Symmetry sectors of the t–J model on a star with four arms

The bonds ⟨ij⟩ are 1–2, 1–3, 1–4, 1–5. N electrons, at most one to a site, hop with amplitude −t and interact by Σ J(Sᵢ·Sⱼ − nᵢnⱼ/4). Enclose the lowest eigenvalue E₀, and find its symmetry, for
  (a) N = 4; t = 1; J = 2
  (b) N = 4; t = 1; J = 4

Bounds are rounded outwards (lower ones down, upper ones up), and the distance from E₀ to the levels of any other sector is rounded down.

(a) Label an empty site 0, and order the creation operators by site, ↑ before ↓. A symmetry relabels them, and reordering gives a sign. Take Sᶻ = 0, which every multiplet has. Split the 30 states by their signs under the site swap (2 3)(4 5), the site swap (2 4)(3 5) and ↑ ↔ ↓. In a sector, the amplitudes of a few configurations fix the rest, and each row below gives Hψ at one of them.

Sector (+ + +), on ↑↑↓↓0, ↑↑↓0↓, ↑↑0↓↓, 0↑↑↓↓, 0↑↓↑↓, 0↑↓↓↑: [[−2, −1, 1, 0, 0, 1], [−1, −2, −1, 0, −1, 0], [1, −1, −2, 1, 0, 0], [0, 0, 4, 0, 0, 0], [0, −4, 0, 0, 0, 0], [4, 0, 0, 0, 0, 0]]. Its characteristic polynomial is x⁶ + 6x⁵ − 3x⁴ − 48x³ + 12x² + 96x − 64 = (x − 2)(x − 1)²(x + 2)(x + 4)². The lowest root is −4.

Sector (+ + −), on ↑↑↓↓0, ↑↑↓0↓, ↑↑0↓↓: [[−2, 1, −1], [1, −2, 1], [−1, 1, −2]]. Each diagonal entry, less the sizes of the rest of its row, gives the start of a Gershgorin disc: −4, −4, −4. So no level is below −4.

Sector (+ − +), on ↑↑↓↓0, ↑↑↓0↓, ↑↑0↓↓: [[−2, −1, −1], [−1, −2, 1], [−1, 1, −2]]. Gershgorin's discs start at −4, −4, −4. So no level is below −4.

Sector (+ − −), on ↑↑↓↓0, ↑↑↓0↓, ↑↑0↓↓, 0↑↑↓↓: [[−2, 1, 1, 0], [1, −2, −1, 0], [1, −1, −2, 1], [0, 0, 4, 0]]. Its polynomial is x⁴ + 6x³ + 5x² − 12x − 12 = (x + 1)(x + 2)(x² + 3x − 6). The lowest root is −3/2 − √33/2 ≈ −4.3723.

Sector (− + +), on ↑↑↓↓0, ↑↑↓0↓, ↑↑0↓↓: [[−2, 1, 1], [1, −2, 1], [1, 1, −2]]. Gershgorin's discs start at −4, −4, −4. So no level is below −4.

Sector (− + −), on ↑↑↓↓0, ↑↑↓0↓, ↑↑0↓↓, 0↑↓↑↓: [[−2, −1, −1, 0], [−1, −2, −1, −1], [−1, −1, −2, 0], [0, −4, 0, 0]]. Its polynomial is that of (+ − −).

Sector (− − +), on ↑↑↓↓0, ↑↑↓0↓, ↑↑0↓↓: [[−2, 1, −1], [1, −2, −1], [−1, −1, −2]]. Gershgorin's discs start at −4, −4, −4. So no level is below −4.

Sector (− − −), on ↑↑↓↓0, ↑↑↓0↓, ↑↑0↓↓, 0↑↓↓↑: [[−2, −1, 1, 1], [−1, −2, 1, 0], [1, 1, −2, 0], [4, 0, 0, 0]]. Its polynomial is that of (+ − −).

So E₀ = −3/2 − √33/2 ≈ −4.3723, in sectors (+ − −), (− + −) and (− − −). Every level of the other sectors is at least 0.37 higher. A bound from the fully symmetric sector alone would have been false.

(b) Split the 30 states by their signs under the site swap (2 3)(4 5), the site swap (2 4)(3 5) and ↑ ↔ ↓.

Sector (+ + +), on ↑↑↓↓0, ↑↑↓0↓, ↑↑0↓↓, 0↑↑↓↓, 0↑↓↑↓, 0↑↓↓↑: [[−4, −2, 2, 0, 0, 1], [−2, −4, −2, 0, −1, 0], [2, −2, −4, 1, 0, 0], [0, 0, 4, 0, 0, 0], [0, −4, 0, 0, 0, 0], [4, 0, 0, 0, 0, 0]]. Its polynomial is x⁶ + 12x⁵ + 24x⁴ − 96x³ − 96x² + 192x − 64 = (x − 2)(x + 2)(x² + 6x − 4)². The lowest root is −3 − √13 ≈ −6.6056.

Sector (+ + −), on ↑↑↓↓0, ↑↑↓0↓, ↑↑0↓↓: [[−4, 2, −2], [2, −4, 2], [−2, 2, −4]]. Gershgorin's discs start at −8, −8, −8. So no level is below −8.

Sector (+ − +), on ↑↑↓↓0, ↑↑↓0↓, ↑↑0↓↓: [[−4, −2, −2], [−2, −4, 2], [−2, 2, −4]]. Gershgorin's discs start at −8, −8, −8. So no level is below −8.

Sector (+ − −), on ↑↑↓↓0, ↑↑↓0↓, ↑↑0↓↓, 0↑↑↓↓: [[−4, 2, 2, 0], [2, −4, −2, 0], [2, −2, −4, 1], [0, 0, 4, 0]]. Its polynomial is x⁴ + 12x³ + 32x² − 48 = (x + 2)(x³ + 10x² + 12x − 24). At x = −8.18 − u, x³ + 10x² + 12x − 24 is −(u³ + 14.54u² + 49.1372u + 0.379…), which has no zero for u ≥ 0, and at x = −8.17 it has the other sign, about 0.11. The factor x + 2 vanishes at −2. So the lowest root lies between −8.18 and −8.17.

Sector (− + +), on ↑↑↓↓0, ↑↑↓0↓, ↑↑0↓↓: [[−4, 2, 2], [2, −4, 2], [2, 2, −4]]. Gershgorin's discs start at −8, −8, −8. So no level is below −8.

Sector (− + −), on ↑↑↓↓0, ↑↑↓0↓, ↑↑0↓↓, 0↑↓↑↓: [[−4, −2, −2, 0], [−2, −4, −2, −1], [−2, −2, −4, 0], [0, −4, 0, 0]]. Its polynomial is that of (+ − −).

Sector (− − +), on ↑↑↓↓0, ↑↑↓0↓, ↑↑0↓↓: [[−4, 2, −2], [2, −4, −2], [−2, −2, −4]]. Gershgorin's discs start at −8, −8, −8. So no level is below −8.

Sector (− − −), on ↑↑↓↓0, ↑↑↓0↓, ↑↑0↓↓, 0↑↓↓↑: [[−4, −2, 2, 1], [−2, −4, 2, 0], [2, 2, −4, 0], [4, 0, 0, 0]]. Its polynomial is that of (+ − −).

So −8.18 ≤ E₀ ≤ −8.17, in sectors (+ − −), (− + −) and (− − −). Every level of the other sectors is at least 0.17 higher. A bound from the fully symmetric sector alone would have been false.